Raising a lower bound with T1 and T2 operators, a few at a time: the π electrons of isoxazole with its C5–H8 bond stretched to 1.80 Å

Isoxazole (C₃H₃NO, SMILES c1cnoc1, with its heavy atoms numbered from the left), with its C5–H8 bond stretched from 1.07 to 1.80 Å. Bond lengths in Å: C2–N 1.30; C1–C5 1.36. We keep 6 electrons in 5 localized RHF/6-31G orbitals, and freeze the other 30. Filled in the mean field: 1 = p(O), 2 = π(C2–N), 3 = π(C1–C5). Empty: 4 = π*(C1–C5), 5 = π*(C2–N).

Let a_p and b_p remove an up and a down electron from orbital p, and E_pq = a_p†a_q + b_p†b_q. Then H = Σ h_pq E_pq + ½ Σ (pq|rs) (E_pq E_rs − δ_qr E_ps) is defined by these rounded integrals, with h_pq = h_qp and (pq|rs) = (qp|rs) = (rs|pq). Any others are set to zero. That can drop small repulsion integrals, apart from their mean field, which we add to h. With that and the rounding, this H is only a model of the active space. Energies are in millihartree.
h11 = −2421, h22 = −2062, h33 = −1936, h44 = −1687, h55 = −1697, h12 = −100, h13 = −79, h14 = −101, h15 = −44, h23 = −45, h24 = 14, h25 = 94, h34 = 49, h35 = −26, h45 = −107
(11|11) = 683, (11|22) = 304, (11|33) = 276, (11|44) = 360, (11|55) = 303, (22|22) = 486, (22|33) = 267, (22|44) = 267, (22|55) = 464, (33|33) = 434, (33|44) = 423, (33|55) = 301, (44|44) = 467, (44|55) = 286, (55|55) = 487
(12|12) = 11, (13|13) = 12, (14|14) = 59, (15|15) = 30, (23|23) = 20, (24|24) = 24, (25|25) = 135, (34|34) = 113, (35|35) = 38, (45|45) = 29
(11|12) = 18, (11|13) = 12, (11|14) = 124, (11|15) = 86, (11|23) = −18, (11|24) = 7, (11|25) = −44, (11|34) = −51, (11|45) = 52, (22|12) = 22, (22|13) = −12, (22|14) = 9, (22|15) = −38, (22|23) = 16, (22|24) = −52, (22|25) = −58, (22|34) = 7, (22|35) = 52, (22|45) = 28, (33|12) = −15, (33|13) = 5, (33|14) = −41, (33|23) = −6, (33|24) = 30, (33|25) = 33, (33|34) = 25, (33|35) = −46, (33|45) = −38, (44|12) = −12, (44|13) = 21, (44|14) = −27, (44|15) = 22, (44|23) = −25, (44|24) = 41, (44|25) = 7, (44|34) = −29, (44|35) = −46, (44|45) = −16, (55|12) = 8, (55|13) = −19, (55|14) = 8, (55|15) = −37, (55|23) = 30, (55|24) = −44, (55|34) = 31, (55|35) = 50, (55|45) = 7
(12|14) = 9, (12|23) = −5, (12|24) = −10, (12|25) = −33, (12|45) = 10, (13|14) = −7, (13|23) = −11, (13|24) = 11, (13|25) = −5, (13|34) = −32, (13|45) = 6, (14|15) = 27, (14|24) = −11, (14|25) = −12, (14|35) = 11, (14|45) = 20, (15|23) = −9, (15|24) = 11, (15|34) = −8, (15|35) = −14, (15|45) = 5, (23|24) = −9, (23|25) = 32, (23|34) = 25, (23|35) = 14, (23|45) = −9, (24|25) = 22, (24|34) = −22, (24|35) = −17, (24|45) = −7, (25|34) = 11, (25|35) = 7, (25|45) = −38, (34|35) = −15, (34|45) = −36, (35|45) = 16

E₀ is the lowest energy of this finite-basis H for N↑ = 3 up and N↓ = 3 down electrons. Write u_p = a_p†a_p and d_p = b_p†b_p for the occupations. ⟨H⟩ is linear in the moments, the expectation values of normal-ordered products, which make up the reduced density matrices (RDMs). As H is real, we can take the state to be real, so that a product and its adjoint have the same moment. We also average every state over exchanging up and down, so that ⟨d1⟩ = ⟨u1⟩ and so on. Minimizing ⟨H⟩ over all values of the moments that meet a chosen set of necessary conditions is a semidefinite program, and gives a lower bound (the variational 2-RDM method, or bootstrap).

The N-representability conditions that we impose are:
- Sum rules: ⟨(N↑ − 3)X⟩ = ⟨(N↓ − 3)X⟩ = 0, where X is 1, a_p†a_q or b_p†b_q.
- The square O†O has ⟨O†O⟩ ≥ 0 for every real combination O of the operators in a chosen basis, so that their moment matrix ⟨A†B⟩ is positive semidefinite. It has a block for each way of changing N↑ and N↓, up to exchanging them: a†a (with b†b and 1), a†b, aa, ba, a†a†, a†b†, a and a†. Complete blocks give the P (pair), Q (hole pair) and G (particle–hole) conditions.

For a cubic operator O, the three-body terms cancel in the anticommutator {O†, O} = O†O + OO†, which we take as its square. So ⟨{O†, O}⟩ ≥ 0 is one more condition on the same moments (Erdahl). Cubic operators in the basis get blocks of their own, with entries ⟨{A†, B}⟩. The blocks are a†aa (with b†ba) and b†aa, which if complete give the T2 condition, and aaa and baa, which give T1.

This H is small enough to diagonalize, so we do that first. To make a trial state, we take the main kets of the exact lowest state, and optimize and round their amplitudes. This trial state, which we don't normalize, gives an upper bound. In its kets, pq creates the singlet pair a_p†b_q† + a_q†b_p†, and pp creates a_p†b_p†.
ψ = 1000|11 22 33⟩ − 178|11 33 55⟩ − 156|11 22 44⟩ − 50|11 23 44⟩ − 50|11 33 45⟩ − 44|22 33 44⟩ + 39|11 24 35⟩ + 33|11 44 55⟩ − 27|11 33 44⟩ − 25|22 33 45⟩ − 22|11 22 55⟩ − 22|22 33 55⟩ − 21|11 22 34⟩ + 19|11 22 45⟩ + 17|11 25 33⟩ − 17|12 33 55⟩ + 16|14 25 33⟩ − 15|13 22 55⟩ − 14|14 22 35⟩ − 12|11 22 35⟩ − 11|12 33 44⟩ + 9|11 23 55⟩ + 7|11 35 44⟩ − 6|11 25 44⟩ + 6|11 34 55⟩ + 6|15 22 34⟩ + 6|22 44 55⟩ + 5|12 44 55⟩ + 5|33 44 55⟩ + 4|11 24 55⟩ − 4|13 22 44⟩ + 4|13 44 55⟩ − 4|14 33 55⟩ − 4|22 35 44⟩ + 3|11 25 34⟩ − 3|15 24 33⟩ + 3|25 33 44⟩ − 2|24 33 55⟩
Its energy is U ≈ −7992.455, and its correlation energy, counted from its first ket, is 59. The orbitals hold 1.99, 1.92, 1.94, 0.08 and 0.08 electrons, each rounded separately. By the gap we mean U minus the lower bound, and by a gain or loss a rise or fall of the lower bound. We also use E₀ to judge our progress and decide when to stop.

We start with every linear and quadratic operator in the basis. The bound is then −7996.44.

At each step we look for single operators or small groups that would rule out the current minimizer, and shortlist them, mainly by cheap estimates that use ψ. We try each candidate by solving again, and keep the one that raises the bound most per operator. Those that we show or work through are picked afterwards: the winner, and a sample that favours large gains and violations. Choices are made before rounding, and ties or very near ties are broken arbitrarily. Gains, losses and computed bounds follow from the rounded gaps, so a very small gain or loss shows as zero. Moments, matrix entries, weights and other diagnostics are each rounded from unrounded values, so they can disagree in the last digits, or show as zero when small. Numbers are computed in floating point unless they are called proved. Proved bounds are rounded outwards, and the windows between them come from the printed numbers, as do percentages. By the minimizer we mean the optimal moments, taken near their analytic centre if they aren't unique.

The dual solution is a certificate: it writes ⟨H⟩ as the bound plus nonnegative terms, such as weighted squares. A term's slack is its value in ψ, so the slacks add up to the gap and show where the bound, or ψ, falls short. In a tight certificate, an operator's square can therefore have a large weight only if the operator nearly annihilates ψ. A certificate's split into squares isn't unique, so squares that we quote in different places can come from different splits.

Step 1. The gap is 3.98. We try 24 candidates, and show 6.
Terms with most slack, taking at most one from each block: the square of a3†b5† + a5†b3† − 0.84 a3†b3† + 0.64 a2†b5† + … with weight 40 has 0.7; the square of u4 + d4 + u3 + d3 + … with weight 29 has 0.6.
The off-diagonal moments that lower the minimizer's energy most, relative to ψ, are ⟨a2†b2†b5a5⟩ = −0.178 (−0.169 in ψ; coefficient 270 in ⟨H⟩, counting every term with this moment), ⟨a3†b3†b4a4⟩ = −0.160 (−0.150 in ψ; coefficient 226 in ⟨H⟩) and ⟨d1a1†a4⟩ = −0.003 (0.001 in ψ; coefficient 496 in ⟨H⟩).
Gains from some candidates: b2†b4a3, b3†b4a2, b3†b5a3 and b3†b2a4 → 0.05; b2†a5a3, b3†a5a2 and b3†a4a3 → 0.16; b3†a3a2, b3†a4a3, b4†a5a3, b5†a5a2 and b5†a4a3 → 0.33; b4a4a1, b4a4a2, b5a5a2, b5a4a3 and b3a5a4 → 0.27; b2a4a2, b1a5a2, b2a5a2 and b3a5a2 → 0.09; b1a5a2, b2a5a2 and b3a5a2 → 0.04.
A larger group can help where its members can't. So when progress is slow, we may also add many of a block's operators at once, and repeatedly drop those that the certificate needs least. Of the groups along the way that are small enough for one step (never over 14) and keep over 15% of the gain that the pruning starts with, we take the one that gains most per operator. Blocks that are hardly violated or lack fewer than four operators are left out. A dash means that the operators added gain too little to be worth pruning, or that pruning left no such group. In block a†aa the pruning starts from only 64 of the missing operators.
block | lowest eigenvalue if complete | missing operators | gain from all | group left by pruning | its gain | per operator
a†aa | −0.011 | 175 | 3.93 | u2a4, u5a4, b2†b4a2, b2†b3a3, d2a4, b2†b3a5, d4a4, b4†b3a5, b5†b2a2, b5†b3a4, b5†b4a4, d5a4, b5†b3a5, b5†b4a5 | 0.32 | 0.023
b†aa | −0.0069 | 50 | 3.60 | b1†a4a2, b2†a4a2, b2†a5a2, b2†a4a3, b2†a5a3, b3†a4a1, b3†a4a2, b3†a5a2, b3†a4a3, b4†a3a1, b4†a5a4, b5†a2a1, b5†a4a3, b5†a5a4 | 1.28 | 0.091
baa | −0.0068 | 50 | 3.46 | b1a2a1, b1a3a1, b4a4a1, b5a5a1, b2a3a2, b4a4a2, b5a4a2, b4a5a2, b5a5a2, b4a4a3, b5a4a3, b5a5a3, b2a5a4, b3a5a4 | 1.18 | 0.084
We keep b1†a4a2, b2†a4a2, b2†a5a2, b2†a4a3, b2†a5a3, b3†a4a1, b3†a4a2, b3†a5a2, b3†a4a3, b4†a3a1, b4†a5a4, b5†a2a1, b5†a4a3 and b5†a5a4.

If a square averages to −v at the minimizer, forcing it up to zero should raise the bound by about kv²/2, where k is its stiffness. A new operator often gains more than that, since it allows other squares too. One extra solve gives the stiffness of every square: 1/k = gᵀ(∇²Φ)⁻¹g, where g is the gradient of that average with respect to the independent moments, and Φ = −μ Σ log det is the interior-point solver's barrier, summed over the blocks and scalar inequalities, at the central path's point with μ = gap/200.

Step 2. The gap is 2.696. We try 30 candidates, and show 6.
Terms with most slack: the square of a2†a5 + b2†b5 + 0.84 u3 + 0.84 d3 + … with weight 40 has 0.5; the square of b3†a4a3 − 0.68 b3†a4a1 + 0.61 b2†a5a2 + 0.46 b2†a5a3 + … with weight 117 has 0.28; the square of b5a5 − 0.9 b4a4 + 0.37 b5a2 + 0.37 b2a5 + … with weight 60 has 0.17.
For A = b3†a4a3, B = b5†a5a4, C = b2†a5a3 and D = b4†a3a2,
⟨{A†, A}⟩ = ⟨u3⟩ + ⟨u3u4⟩ − ⟨u3d3⟩ − ⟨u3d4⟩ = 0.00590
⟨{A†, B}⟩ = ⟨a3†b5†b3a5⟩ = 0.00369, ⟨{B†, B}⟩ = ⟨u5⟩ + ⟨u4u5⟩ − ⟨u4d5⟩ − ⟨u5d5⟩ = 0.0049
⟨{A†, C}⟩ = −⟨a2†b4†b5a3⟩ = −0.01519, ⟨{B†, C}⟩ = −⟨a2†b4†b3a5⟩ = −0.0117, ⟨{C†, C}⟩ = ⟨u2⟩ − ⟨u2d3⟩ − ⟨u2d5⟩ + ⟨u3u5⟩ = 0.0528
⟨{A†, D}⟩ = ⟨a2†b3†b4a4⟩ = 0.0496, ⟨{B†, D}⟩ = 0, ⟨{C†, D}⟩ = ⟨a2†b2†b5a4⟩ = −0.0460, ⟨{D†, D}⟩ = ⟨u4⟩ + ⟨u2u3⟩ − ⟨u2d4⟩ − ⟨u3d4⟩ = 0.927
So O = A − 0.3B + 0.2C − 0.04D has ⟨{O†, O}⟩ = −0.00018, against 0.00055 in ψ.
Adding b4†a3a2 would give the enlarged matrix the lowest eigenvalue −0.0011, whose eigenvector's square has stiffness 110000, which suggests a gain of 0.067. It gains 0.108.
Other candidates:
add | lowest eigenvector of the enlarged matrix | eigenvalue −v | eigenvector's square in ψ | k | kv²/2 | gain
b1†a4a3 | 0.6 b3†a4a3 − 0.5 b1†a4a3 − 0.2 b3†a4a1 − 0.2 b4†a5a4 + … | −0.0010 | 0.0011 | 160000 | 0.080 | 0.141
b1†a4a3, b2†a5a1, b4†a5a3 | 0.5 b3†a4a3 − 0.4 b2†a5a1 − 0.4 b1†a4a3 + 0.3 b5†a5a4 + … | −0.0022 | 0.00075 | 120000 | 0.29 | 0.440
b2†a4a1 | 0.6 b2†a4a3 − 0.5 b4†a5a4 − 0.4 b2†a4a1 + 0.3 b3†a4a2 + … | −0.00072 | 0.00077 | 140000 | 0.036 | 0.077
b2†a5a1 | 0.5 b2†a5a1 − 0.4 b2†a4a2 − 0.4 b3†a5a2 + 0.3 b3†a4a1 + … | −0.0013 | 0.0010 | 120000 | 0.10 | 0.162
b5†a4a2 | 0.5 b2†a4a2 − 0.5 b2†a4a3 + 0.5 b3†a5a2 + 0.1 b5†a4a2 + … | −0.00054 | 0.0010 | 190000 | 0.028 | 0.066
We keep b2†a5a1, which takes two electrons from p(O) and π*(C2–N) and puts one into π(C2–N). To see why b2†a5a1 and b5†a2a1 go together, note that b2†a5a1|11 33 55⟩ = −b5†a2a1|11 22 33⟩. These kets have amplitudes −178 and 1000 in ψ, so they cancel in b2†a5a1 − 0.18 b5†a2a1. Its square averages to 0.0065 in ψ, against 0.037 for b2†a5a1 alone. The new certificate has b2†a5a1 in the square of b3†a5a2 + 0.92 b2†a4a2 − 0.7 b2†a5a1 + 0.5 b2†a5a2 + …, with weight 68, and its cross terms with b2†a5a1 supply 47 of the coefficient 88 of ⟨d2a1†a2⟩ in ⟨H⟩.

Step 3. The gap is 2.534. We try 30 candidates, and show 7.
The minimizer has ⟨a2†a3⟩ = 0.0099 (0.0085 in ψ; coefficient −180 in ⟨H⟩) and ⟨a3†b3†b5a5⟩ = −0.036 (−0.021 in ψ; coefficient 76 in ⟨H⟩). For A = b3†a5a2, B = b2†a5a2, C = b2†a5a3 and D = b5†a3a2,
⟨{A†, A}⟩ = ⟨u3⟩ + ⟨u2u5⟩ − ⟨u2d3⟩ − ⟨u3d5⟩ = 0.00508
⟨{A†, B}⟩ = ⟨a2†a3⟩ − ⟨d2a2†a3⟩ − ⟨d5a2†a3⟩ = 0.00466, ⟨{B†, B}⟩ = ⟨u2⟩ + ⟨u2u5⟩ − ⟨u2d2⟩ − ⟨u2d5⟩ = 0.00547
⟨{A†, C}⟩ = −⟨a2†b2†b3a3⟩ = −0.00730, ⟨{B†, C}⟩ = −⟨d2a2†a3⟩ + ⟨u5a2†a3⟩ = −0.0058, ⟨{C†, C}⟩ = ⟨u2⟩ − ⟨u2d3⟩ − ⟨u2d5⟩ + ⟨u3u5⟩ = 0.053
⟨{A†, D}⟩ = −⟨a3†b3†b5a5⟩ = 0.0363, ⟨{B†, D}⟩ = −⟨a2†b3†b5a5⟩ = 0.0066, ⟨{C†, D}⟩ = ⟨a2†b2†b5a5⟩ = −0.172, ⟨{D†, D}⟩ = ⟨u5⟩ + ⟨u2u3⟩ − ⟨u2d5⟩ − ⟨u3d5⟩ = 0.927
So O = A − 0.9B − 0.17C − 0.06D has ⟨{O†, O}⟩ = −0.00045, against 0.0013 in ψ.
Adding b5†a3a2 would give eigenvalue −0.0010 and stiffness 190000, so we expect 0.10. It gains 0.147.
Other candidates:
add | eigenvector | −v | in ψ | k | kv²/2 | gain
b1†a4a3, b4†a5a3 | 0.5 b3†a4a3 − 0.4 b1†a4a3 + 0.4 b5†a4a3 + 0.3 b5†a5a4 + … | −0.0016 | 0.0011 | 120000 | 0.15 | 0.278
b2†a3a1 | 0.6 b4†a5a4 − 0.6 b3†a4a3 + 0.3 b3†a4a1 − 0.06 b2†a3a1 + … | −0.00011 | 0.00060 | 2400000 | 0.015 | 0.027
b3†a3a2 | 0.5 b3†a3a2 + 0.4 b3†a4a3 − 0.4 b2†a4a3 + 0.3 b4†a5a4 + … | −0.00089 | 0.00076 | 110000 | 0.044 | 0.103
b4†a3a2 | 0.7 b3†a4a3 − 0.6 b2†a4a2 + 0.3 b2†a4a3 − 0.06 b4†a3a2 + … | −0.0012 | 0.00083 | 100000 | 0.072 | 0.127
b4†a4a3 | 0.5 b3†a4a3 + 0.5 b5†a4a3 + 0.5 b4†a4a3 − 0.4 b4†a5a4 + … | −0.0010 | 0.00080 | 77000 | 0.039 | 0.092
b5†a4a2 | 0.6 b2†a4a2 − 0.4 b2†a4a3 + 0.4 b4†a5a4 + 0.1 b5†a4a2 + … | −0.00062 | 0.00074 | 190000 | 0.037 | 0.084
We keep b5†a3a2, which takes two electrons from π(C2–N) and π(C1–C5) and puts one into π*(C2–N). Note that b2†a5a3|11 33 55⟩ = b5†a3a2|11 22 33⟩. These kets have amplitudes −178 and 1000 in ψ, so they cancel in b2†a5a3 + 0.18 b5†a3a2. Its square averages to 0.024 in ψ, against 0.055 for b2†a5a3 alone.

Step 4. The gap is 2.387. We try 30 candidates, and show 9.
The minimizer has ⟨a3†b4†b5a4⟩ = 0.0010 (−0.0007 in ψ; coefficient −144 in ⟨H⟩). For A = b3†a5a2, B = b4†a4a2, C = b3†a4a2 and D = b2†a5a3,
⟨{A†, A}⟩ = ⟨u3⟩ + ⟨u2u5⟩ − ⟨u2d3⟩ − ⟨u3d5⟩ = 0.00523
⟨{A†, B}⟩ = −⟨a3†b4†b5a4⟩ = −0.00104, ⟨{B†, B}⟩ = ⟨u4⟩ + ⟨u2u4⟩ − ⟨u2d4⟩ − ⟨u4d4⟩ = 0.00503
⟨{A†, C}⟩ = ⟨u2a4†a5⟩ − ⟨d3a4†a5⟩ = −0.01349, ⟨{B†, C}⟩ = ⟨a3†a4⟩ − ⟨d2a3†a4⟩ − ⟨d4a3†a4⟩ = −0.00474, ⟨{C†, C}⟩ = ⟨u3⟩ + ⟨u2u4⟩ − ⟨u2d3⟩ − ⟨u3d4⟩ = 0.0549
⟨{A†, D}⟩ = −⟨a2†b2†b3a3⟩ = −0.00740, ⟨{B†, D}⟩ = 0, ⟨{C†, D}⟩ = 0, ⟨{D†, D}⟩ = ⟨u2⟩ − ⟨u2d3⟩ − ⟨u2d5⟩ + ⟨u3u5⟩ = 0.0536
So O = A + 0.5B + 0.3C + 0.14D has ⟨{O†, O}⟩ = −0.00015, against 0.0016 in ψ.
Adding b4†a4a2 would give eigenvalue −0.00064 and stiffness 110000, so we expect 0.023. It gains 0.051.
Other candidates:
add | eigenvector | −v | in ψ | k | kv²/2 | gain
b1†a4a3 | 0.6 b3†a4a3 − 0.5 b1†a4a3 − 0.3 b3†a4a1 − 0.3 b2†a5a1 + … | −0.00075 | 0.00080 | 190000 | 0.053 | 0.105
b1†a4a3, b4†a5a3 | 0.5 b3†a4a3 − 0.4 b1†a4a3 + 0.4 b5†a4a3 + 0.3 b4†a5a4 + … | −0.0014 | 0.0010 | 120000 | 0.12 | 0.250
b2†a2a1 | 0.5 b2†a4a3 − 0.4 b4†a5a4 − 0.4 b2†a5a2 + 0.2 b2†a2a1 + … | −0.00013 | 0.00078 | 720000 | 0.006 | 0.015
b2†a3a1 | 0.5 b4†a5a4 − 0.5 b3†a4a3 − 0.4 b2†a4a3 − 0.06 b2†a3a1 + … | −0.00012 | 0.00039 | 2400000 | 0.017 | 0.032
b3†a3a2 | 0.5 b3†a3a2 + 0.4 b4†a5a4 + 0.4 b2†a5a2 + 0.3 b2†a5a3 + … | −0.00088 | 0.00070 | 130000 | 0.050 | 0.105
b4†a5a2 | 0.7 b4†a5a4 − 0.4 b2†a4a3 − 0.4 b4†a5a2 − 0.2 b2†a5a1 + … | −0.00073 | 0.00058 | 110000 | 0.029 | 0.075
b4†a5a3 | 0.5 b4†a5a4 + 0.4 b5†a4a3 + 0.3 b3†a4a3 + 0.2 b4†a5a3 + … | −0.00091 | 0.0011 | 150000 | 0.062 | 0.113
b5†a5a3 | 0.5 b5†a5a3 − 0.4 b5†a4a3 − 0.4 b5†a5a4 + 0.3 b4†a5a4 + … | −0.00090 | 0.00063 | 99000 | 0.040 | 0.071
We keep b1†a4a3 and b4†a5a3.

Step 5. The gap is 2.137. We try 29 candidates, and show 7.
Slack in each block or other part of the certificate, leaving out any that rounds to zero: a†a 0.83, a†b 0.25, ba 0.28, a†a† 0.10, a†b† 0.30, b†aa 0.38.
The minimizer has ⟨a3†b4†b5a4⟩ = 0.0013 (−0.0007 in ψ; coefficient −144 in ⟨H⟩). For A = b3†a5a2, B = b3†a4a3, C = b4†a4a2 and D = b3†a4a2,
⟨{A†, A}⟩ = ⟨u3⟩ + ⟨u2u5⟩ − ⟨u2d3⟩ − ⟨u3d5⟩ = 0.00500
⟨{A†, B}⟩ = ⟨a2†a5†a4a3⟩ = 0.00076, ⟨{B†, B}⟩ = ⟨u3⟩ + ⟨u3u4⟩ − ⟨u3d3⟩ − ⟨u3d4⟩ = 0.0058
⟨{A†, C}⟩ = −⟨a3†b4†b5a4⟩ = −0.00134, ⟨{B†, C}⟩ = −⟨a2†b3†b4a3⟩ = −0.00085, ⟨{C†, C}⟩ = ⟨u4⟩ + ⟨u2u4⟩ − ⟨u2d4⟩ − ⟨u4d4⟩ = 0.0050
⟨{A†, D}⟩ = ⟨u2a4†a5⟩ − ⟨d3a4†a5⟩ = −0.01357, ⟨{B†, D}⟩ = ⟨u4a2†a3⟩ − ⟨d3a2†a3⟩ = 0.00599, ⟨{C†, D}⟩ = ⟨a3†a4⟩ − ⟨d2a3†a4⟩ − ⟨d4a3†a4⟩ = −0.00396, ⟨{D†, D}⟩ = ⟨u3⟩ + ⟨u2u4⟩ − ⟨u2d3⟩ − ⟨u3d4⟩ = 0.0554
So O = A − 0.4B + 0.4C + 0.3D has ⟨{O†, O}⟩ = −0.00022, against 0.0012 in ψ.
Adding b4†a4a2 would give eigenvalue −0.0010 and stiffness 82000, so we expect 0.041. It gains 0.078.
Other candidates:
add | eigenvector | −v | in ψ | k | kv²/2 | gain
b1†a2a1 | 0.5 b3†a5a2 + 0.5 b2†a4a2 − 0.3 b2†a5a1 − 0.3 b1†a2a1 + … | −0.00022 | 0.00053 | 510000 | 0.012 | 0.029
b2†a2a1 | 0.6 b2†a4a3 − 0.6 b4†a5a4 + 0.3 b3†a4a2 + 0.1 b2†a2a1 + … | −0.00010 | 0.00052 | 1300000 | 0.007 | 0.016
b2†a3a1 | 0.4 b3†a4a3 + 0.4 b2†a4a3 + 0.4 b5†a5a4 + 0.1 b2†a3a1 + … | −0.00029 | 0.00069 | 700000 | 0.029 | 0.059
b3†a5a3, b4†a4a3 | 0.8 b3†a5a3 + 0.4 b4†a4a3 + 0.3 b5†a4a3 − 0.3 b2†a5a3 + … | −0.0018 | 0.00061 | 73000 | 0.12 | 0.175
b5†a4a2 | 0.6 b2†a4a2 − 0.5 b5†a4a3 − 0.5 b2†a4a3 + 0.2 b5†a4a2 + … | −0.00074 | 0.0011 | 140000 | 0.038 | 0.071
b5†a5a3 | 0.6 b4†a5a4 + 0.6 b5†a5a3 + 0.3 b2†a4a3 + 0.2 b3†a4a1 + … | −0.0015 | 0.00051 | 82000 | 0.092 | 0.122
We keep b5†a5a3, which takes two electrons from π(C1–C5) and π*(C2–N) and puts one into π*(C2–N).

Step 6. The gap is 2.015. We try 30 candidates, and show 8.
Off the diagonal, the energy is lowered most by ⟨d1a1†a4⟩ = −0.002 (0.001 in ψ; coefficient 496 in ⟨H⟩), ⟨a3†b3†b5a5⟩ = −0.032 (−0.021 in ψ; coefficient 76 in ⟨H⟩) and ⟨d1a1†a5⟩ = −0.0022 (−0.0006 in ψ; coefficient 344 in ⟨H⟩).
add | eigenvector | −v | in ψ | k | kv²/2 | gain
b1†a3a2 | 0.5 b4†a5a4 + 0.4 b5†a5a3 − 0.3 b2†a5a2 + 0.1 b1†a3a2 + … | −0.00013 | 0.00033 | 1500000 | 0.013 | 0.026
b3†a3a1 | 0.5 b5†a5a3 + 0.4 b3†a5a2 + 0.4 b2†a4a3 + 0.2 b3†a3a1 + … | −0.00018 | 0.00041 | 490000 | 0.008 | 0.020
b3†a5a1 | 0.4 b3†a5a2 − 0.4 b2†a5a1 − 0.4 b1†a4a3 − 0.3 b3†a5a1 + … | −0.00035 | 0.00044 | 260000 | 0.016 | 0.038
b3†a5a3 | 0.8 b3†a5a3 − 0.3 b5†a5a3 − 0.3 b2†a4a3 − 0.2 b2†a5a3 + … | −0.0011 | 0.00032 | 110000 | 0.067 | 0.087
b3†a5a3, b4†a4a3, b5†a4a2 | 0.5 b3†a5a3 − 0.4 b5†a5a3 + 0.4 b4†a4a3 − 0.4 b2†a4a3 + … | −0.0020 | 0.00066 | 91000 | 0.18 | 0.297
b4†a5a2 | 0.6 b4†a5a4 − 0.5 b4†a5a2 − 0.3 b3†a4a3 − 0.3 b2†a4a3 + … | −0.00068 | 0.00058 | 110000 | 0.025 | 0.072
b4†a4a3 | 0.5 b4†a5a4 + 0.4 b5†a5a3 − 0.4 b5†a4a3 − 0.4 b4†a4a3 + … | −0.0010 | 0.00075 | 80000 | 0.040 | 0.083
b4†a4a3, b5†a4a2 | 0.5 b4†a4a3 − 0.4 b4†a5a4 − 0.4 b5†a5a3 − 0.4 b2†a4a3 + … | −0.0016 | 0.00080 | 72000 | 0.092 | 0.182
We keep b3†a5a3, b4†a4a3 and b5†a4a2.

Step 7. The gap is 1.718. We try 26 candidates, and show 9.
Terms with most slack: the square of a2†a5 + b2†b5 + 0.76 a2†a4 + 0.76 b2†b4 + … with weight 39 has 0.33; the square of b5†a5a4 − 0.9 b1†a4a3 + 0.9 b2†a5a3 + 0.89 b2†a5a2 + … with weight 40 has 0.16; the square of b4a4 + 0.17 b3a3 − 0.16 b5a4 − 0.16 b4a5 + … with weight 194 has 0.10.
add | eigenvector | −v | in ψ | k | kv²/2 | gain
b1†a5a3 | 0.4 b5†a5a4 − 0.3 b2†a4a3 + 0.3 b1†a4a3 − 0.2 b1†a5a3 + … | −0.00062 | 0.00093 | 110000 | 0.021 | 0.043
b1†a5a4 | 0.4 b5†a4a3 − 0.4 b1†a4a3 − 0.4 b2†a5a1 − 0.013 b1†a5a4 + … | −0.00012 | 0.00076 | 1700000 | 0.012 | 0.025
b2†a2a1 | 0.6 b2†a4a3 − 0.4 b4†a5a4 + 0.3 b3†a5a3 + 0.2 b2†a2a1 + … | −0.00015 | 0.00064 | 430000 | 0.005 | 0.016
b3†a2a1 | 0.6 b4†a5a4 − 0.4 b1†a4a3 + 0.3 b3†a4a3 + 0.07 b3†a2a1 + … | −0.00011 | 0.00063 | 1500000 | 0.009 | 0.016
b3†a5a1 | 0.4 b1†a4a3 + 0.4 b2†a5a1 − 0.4 b3†a5a2 + 0.3 b3†a5a1 + … | −0.00036 | 0.00057 | 250000 | 0.016 | 0.036
b3†a3a2 | 0.6 b3†a3a2 − 0.4 b3†a4a3 − 0.4 b3†a5a3 + 0.2 b2†a5a2 + … | −0.00093 | 0.00037 | 48000 | 0.021 | 0.044
b4†a3a2 | 0.6 b2†a4a2 − 0.5 b3†a4a3 + 0.3 b2†a5a2 + 0.06 b4†a3a2 + … | −0.00075 | 0.00028 | 250000 | 0.070 | 0.095
b4†a4a2 | 0.6 b2†a4a2 + 0.4 b3†a4a3 − 0.3 b4†a4a2 − 0.3 b2†a5a2 + … | −0.00034 | 0.00038 | 130000 | 0.008 | 0.019
b4†a5a2 | 0.7 b4†a5a4 − 0.6 b4†a5a2 − 0.2 b3†a4a2 − 0.1 b5†a4a2 + … | −0.0010 | 0.00060 | 62000 | 0.031 | 0.057
We keep b4†a3a2, which takes two electrons from π(C2–N) and π(C1–C5) and puts one into π*(C1–C5). Note that b3†a4a3|11 23 44⟩ = −b4†a3a2|11 22 33⟩. These kets have amplitudes −50 and 1000 in ψ, so they cancel in b3†a4a3 − 0.05 b4†a3a2. Its square averages to 0.0037 in ψ, against 0.0060 for b3†a4a3 alone.

Step 8. The gap is 1.623. We try 27 candidates, and show 9.
add | eigenvector | −v | in ψ | k | kv²/2 | gain
b1†a4a1 | 0.7 b1†a4a1 + 0.4 b3†a4a3 − 0.3 b5†a5a4 − 0.3 b2†a4a2 + … | −0.00094 | 0.00023 | 97000 | 0.043 | 0.046
b1†a5a1 | 0.7 b1†a5a1 + 0.4 b3†a5a3 + 0.3 b4†a5a4 + 0.3 b3†a5a2 + … | −0.0010 | 0.00015 | 100000 | 0.050 | 0.068
b2†a3a2 | 0.6 b2†a3a2 + 0.4 b2†a4a2 + 0.4 b2†a4a3 − 0.3 b2†a5a2 + … | −0.0010 | 0.00041 | 62000 | 0.031 | 0.050
b2†a5a4 | 0.5 b5†a4a3 + 0.4 b5†a5a4 + 0.3 b2†a5a2 − 0.04 b2†a5a4 + … | −0.00046 | 0.00050 | 320000 | 0.034 | 0.073
b4†a4a2 | 0.5 b2†a4a2 + 0.4 b3†a4a3 − 0.4 b2†a5a2 − 0.4 b4†a4a2 + … | −0.00052 | 0.00041 | 110000 | 0.015 | 0.027
b4†a5a2 | 0.7 b4†a5a4 − 0.6 b4†a5a2 + 0.2 b3†a5a3 − 0.2 b3†a4a2 + … | −0.0010 | 0.00060 | 58000 | 0.029 | 0.050
b5†a3a1 | 0.6 b2†a4a3 − 0.5 b1†a4a3 + 0.4 b3†a5a3 − 0.03 b5†a3a1 + … | −0.00058 | 0.00052 | 300000 | 0.050 | 0.082
b5†a4a1 | 0.6 b5†a5a4 − 0.4 b4†a5a4 + 0.3 b2†a5a2 − 0.08 b5†a4a1 + … | −0.00015 | 0.00048 | 350000 | 0.004 | 0.019
b5†a5a2 | 0.5 b3†a5a2 − 0.5 b4†a5a4 − 0.4 b3†a5a3 − 0.3 b5†a5a2 + … | −0.00022 | 0.00025 | 170000 | 0.004 | 0.014
We keep b5†a3a1, which takes two electrons from p(O) and π(C1–C5) and puts one into π*(C2–N).

Step 9. The gap is 1.541. We try 25 candidates, and show 8.
add | eigenvector | −v | in ψ | k | kv²/2 | gain
b1†a5a1 | 0.8 b1†a5a1 + 0.4 b4†a5a4 + 0.3 b3†a5a2 + 0.3 b3†a5a3 + … | −0.00081 | 0.000093 | 100000 | 0.033 | 0.037
b2†a5a4 | 0.5 b5†a5a4 + 0.4 b5†a4a3 + 0.3 b2†a5a2 − 0.04 b2†a5a4 + … | −0.00040 | 0.00041 | 480000 | 0.038 | 0.069
b3†a3a1 | 0.6 b3†a5a2 + 0.5 b3†a5a3 + 0.3 b2†a5a2 + 0.2 b3†a3a1 + … | −0.00015 | 0.00037 | 600000 | 0.007 | 0.019
b3†a5a1 | 0.5 b3†a5a2 − 0.4 b1†a4a3 − 0.4 b2†a5a1 − 0.3 b3†a5a1 + … | −0.00019 | 0.00058 | 390000 | 0.007 | 0.020
b3†a3a2 | 0.7 b3†a3a2 − 0.4 b2†a4a2 − 0.4 b3†a4a3 − 0.3 b3†a5a3 + … | −0.00094 | 0.00035 | 39000 | 0.017 | 0.026
b4†a4a2 | 0.5 b2†a4a2 + 0.4 b3†a4a3 − 0.4 b2†a5a2 − 0.4 b4†a4a2 + … | −0.00048 | 0.00040 | 110000 | 0.013 | 0.021
b4†a5a2 | 0.7 b4†a5a4 − 0.6 b4†a5a2 + 0.2 b3†a5a3 − 0.2 b3†a4a2 + … | −0.0010 | 0.00057 | 58000 | 0.029 | 0.055
b5†a5a2 | 0.7 b3†a5a2 − 0.4 b4†a5a4 − 0.3 b5†a5a2 + 0.3 b3†a4a2 + … | −0.00022 | 0.00027 | 230000 | 0.006 | 0.015
We keep b2†a5a4, which takes two electrons from π*(C1–C5) and π*(C2–N) and puts one into π(C2–N).

Step 10. The gap is 1.472. We try 27 candidates, and show 6.
Gains from some candidates: b1†a3a1 → 0.049; b2†a3a1 → 0.064; b3†a3a2 → 0.056; b4†a4a1 → 0.006; b4†a5a1 → 0.010; b4†a5a2 → 0.052.
We again add many operators at once and prune them. In block a†aa the pruning starts from only 64 of the missing operators.
block | lowest eigenvalue if complete | missing operators | gain from all | group left by pruning | its gain | per operator
a†aa | −0.0033 | 175 | 1.421 | – | – | –
b†aa | −0.0027 | 25 | 1.092 | b1†a5a1, b1†a5a3, b4†a5a2 | 0.226 | 0.075
baa | −0.0023 | 50 | 0.973 | – | – | –
We keep b1†a5a1, b1†a5a3 and b4†a5a2.

In tables, O combines the new operators, and perhaps some already in the basis, so that its square has a negative average at the minimizer.

Steps 11 to 13, showing only what we keep:
step | gap | add | O | ⟨{O†, O}⟩ | in ψ | gain
11 | 1.246 | b2†a3a2 | b2†a3a2 − 0.9 b2†a5a2 + 0.8 b2†a4a3 − 0.4 b2†a5a3 − 0.2 b3†a4a2 + 0.2 b5†a4a2 | −0.0014 | 0.0018 | 0.079
12 | 1.167 | b2†a3a1 | (no short one found with round coefficients and a sizeable violation) | – | – | 0.071
13 | 1.096 | b3†a3a2 | b3†a3a2 + 0.8 b2†a3a2 + 0.5 b4†a5a2 + 0.3 b5†a4a2 − 0.1 b2†a3a1 − 0.1 b4†a5a3 | −0.00024 | 0.0010 | 0.067

With 31 operators added, the bound is −7993.484 and the gap is 1.029. We stop here to keep the program small.

To judge what completing one block would gain, we can add up kv²/2 over the negative eigenvectors that it would have at the last minimizer:
block | lowest eigenvalue | Σ kv²/2 | gain
a†aa | −0.0021 | 3.3 | 0.978
b†aa | −0.0016 | 0.69 | 0.649
aaa | 0 | 0 | 0.000
baa | −0.0015 | 0.66 | 0.583
Completing every cubic block would leave a gap of 0.050.

The sum-of-squares certificate for the conditions that we chose, rounded to rational numbers and verified in exact arithmetic, proves E₀ ≥ −7993.484. These are some of its main squares:
weight | operator | slack
183 | b2†a4a2 + 0.32 b2†a5a2 − 0.3 b2†a5a1 + 0.26 b4†a5a2 + … | 0.04
174 | b2†a4a3 + 0.5 b4†a5a4 − 0.33 b2†a5a2 − 0.27 b3†a3a2 + … | 0.05
150 | b3†a5a3 + 0.48 b3†a4a3 − 0.28 b3†a4a1 − 0.22 b1†a4a3 + … | 0.02
144 | b5†a5a4 + 0.59 b5†a4a3 − 0.59 b1†a5a1 + 0.45 b3†a5a2 + … | 0.07
108 | b2†a5a2 − 0.35 b1†a4a3 − 0.32 b2†a3a2 − 0.32 b3†a4a1 + … | 0.04
85 | b3†a5a2 + 0.49 b1†a5a1 − 0.35 b2†a5a1 − 0.35 b1†a4a3 + … | 0.05
Since b3†a5a2 puts an electron into the nearly full π(C1–C5), and its adjoint puts an electron into the nearly full π(C2–N), both nearly annihilate ψ, and its square averages to only 0.0042 there.

With the trial state, we have proved −7993.484 ≤ E₀ ≤ −7992.454, a window of 1.030, or 1.7% of ψ's correlation energy. Our earlier diagonalization gave E₀ ≈ −7992.497, so the lower bound is off by 0.987 and the upper by 0.043.